The saturation field of the Hubbard model on the body-centred cubic lattice

Spin-½ electrons move on an infinite three-dimensional lattice. The bond vectors, in the lattice basis, are (1,0,0), (0,1,0), (0,0,1), (1,1,1). Each site has eight bonds.

  H = −Σ_bonds t T_ij + Σ_sites U d_i,

with T_ij = Σ_σ (c†_iσ c_jσ + h.c.), n_i = n_i↑ + n_i↓ and d_i = n_i↑ n_i↓. Here t = 1 and U = 1. There is n = 1 electron per site. A field adds −ω times the total Sᶻ. What is the least ω = ω_c at which the state with all spins up is a ground state?

Bounds are rounded outwards (lower ones down, upper ones up), and Lanczos's values of Δ up. Percentages come from the printed bounds.

A lower bound on ω_c. The polarized state cannot hop, and is an eigenstate of H with energy 0 per site. If one flipped spin changes H by Δ, a dilute gas of them wins for ω < −Δ. Apply S⁻_i, summed over the cells R with phase exp(ik·R) at k = (π, π, π). Lanczos's recursion from this state has the diagonal elements 0, 1, 1, 1, 1 and squared couplings 32, 76, 1084/19, 356644/5149. Two vectors give Δ = 0.5 − √(0.25 + 32) ≤ −5.1789, and further ones −9.5522, −11.4516 and −12.5922.
A larger basis has every configuration, up to translation, that H reaches in a few steps from a flip within one site. With 91 of them, the lowest Δ is about 0.000 at k = (0, 0, 0), −3.982 at (0, 0, π/2), −5.972 at (0, 0, π), −6.826 at (0, π, π/2), −7.402 at (2π/3, 2π/3, 2π/3), −9.851 at (π, π, π/2) and −11.685 at (π, π, π). At k = (π, π, π) the proved bounds are:
steps | configurations | ω_c is at least
1 | 9 | 5.1789
2 | 35 | 9.5522
3 | 91 | 11.6851
4 | 189 | 12.7986
6 | 559 | 13.8391
7 | 855 | 14.1038
The flip can also fall apart. A hole at k = (π, π, π) changes H by at most −8.0000, and a distant down electron at k = (0, 0, 0) by at most −7.0000, so ω_c ≥ 15, which is better.

An upper bound. Spread the terms of one cell of H − ωSᶻ − μ Σ n_i over equivalent places in a cluster operator h. The whole is then a positive sum of symmetric copies of h, so if all spins up is lowest in each, it is an exact ground state. The table has the least ω for which this was proved, with each type of term's total shared equally and with the shares optimized. Sites are named by position, so 100 is the site at (1,0,0).
row | sites | bonds | equal weights | optimized | excess over 15 | seconds
(a) | 000 001 | 1 | 15.508 | 15.508 | 3.4% | <0.1
(b) | 000 001 011 | 2 | 16.356 | 15.343 | 2.3% | <0.1
(c) | 000 001 011 111 | 4 | 15.261 | 15.261 | 1.7% | <0.1
(d) | 000 001 010 111 | 3 | 17.818 | 15.259 | 1.7% | 0.1
(e) | 000 001 010 011 111 | 6 | 15.548 | 15.209 | 1.4% | 0.2
(f) | 000 001 011 101 112 | 4 | 19.321 | 15.209 | 1.4% | 0.2
(g) | 000 001 011 101 111 112 | 8 | 16.167 | 15.175 | 1.2% | 0.9
(h) | 000 011 101 110 111 222 | 5 | 20.775 | 15.175 | 1.2% | 0.6
(i) | 000 001 010 011 101 111 112 | 10 | 16.087 | 15.151 | 1.0% | 3
(j) | 000 011 101 111 121 211 222 | 6 | 22.161 | 15.150 | 1.0% | 2

Row (a), with sites numbered from 1 as listed, has bonds 12. At ω = 15.51 and μ = 0.25, take
  h = −4 T_12 + (d_1 + d_2)/2 − 0.25(n_1 + n_2)/2 − 15.51(Sᶻ_1 + Sᶻ_2)/2.
All spins up has −8.005. With Sᶻ lower by ½, 1, 3/2, … the lowest levels exceed that by about 0.003, 0.001, 7.76, 15.51. So ω_c ≤ 15.51. The table's 15.508 has a separate certificate, not shown, with less rounded coefficients.

Row (b) has bonds 12 23. At ω = 15.35 and μ = 0.609, take
  h = −4(T_12 + T_23)/2 + 0.328(d_1 + d_3)/2 + 0.672 d_2 − 0.237(n_1 + n_3)/2 − 0.372 n_2 − 7.676(Sᶻ_1 + Sᶻ_3)/2 − 7.674 Sᶻ_2.
All spins up has −8.284. The levels exceed that by about 0.02, 0.002, 1.91, 3.81, 9.70, 15.35. So ω_c ≤ 15.35. The table's 15.343 has a separate certificate.

Row (e) has bonds 12 13 15 24 34 45. At ω = 15.21 and μ = 0.562, take
  h = −4(T_12 + T_13 + T_15 + T_24 + T_34 + T_45)/6 + 0.536(d_1 + d_4)/2 + 0.464(d_2 + d_3 + d_5)/3 − 0.293(n_1 + n_4)/2 − 0.269(n_2 + n_3 + n_5)/3 − 7.605(Sᶻ_1 + Sᶻ_4)/2 − 7.605(Sᶻ_2 + Sᶻ_3 + Sᶻ_5)/3.
All spins up has −8.167. The levels exceed that by about 0.009, 0.0002, 1.30, 2.52, 3.83, 5.05, 7.02, 8.88, 12.06, 15.21. So ω_c ≤ 15.21. The table's 15.209 has a separate certificate.

Row (g) has bonds 12 15 23 24 26 35 45 56. At ω = 15.18 and μ = 0.501, take
  h = −4(T_12 + T_15 + T_23 + T_24 + T_26 + T_35 + T_45 + T_56)/8 + 0.456(d_1 + d_3 + d_4 + d_6)/4 + 0.544(d_2 + d_5)/2 − 0.229(n_1 + n_3 + n_4 + n_6)/4 − 0.272(n_2 + n_5)/2 − 7.591(Sᶻ_1 + Sᶻ_3 + Sᶻ_4 + Sᶻ_6)/4 − 7.589(Sᶻ_2 + Sᶻ_5)/2.
All spins up has −8.091. The levels exceed that by about 0.01, 0.0009, 0.99, 1.89, 2.87, 3.78, 4.76, 5.67, 7.65, 9.50, 12.37, 15.18. So ω_c ≤ 15.18. The table's 15.175 has a separate certificate.

Row (j) is best, and equal weights reach only 15.261. Result: 15 ≤ ω_c ≤ 15.15. So no larger complex can lie more than 0.15 per flip below the best of the trial states. The upper bound comes from row (j), by a separate certificate that is not shown.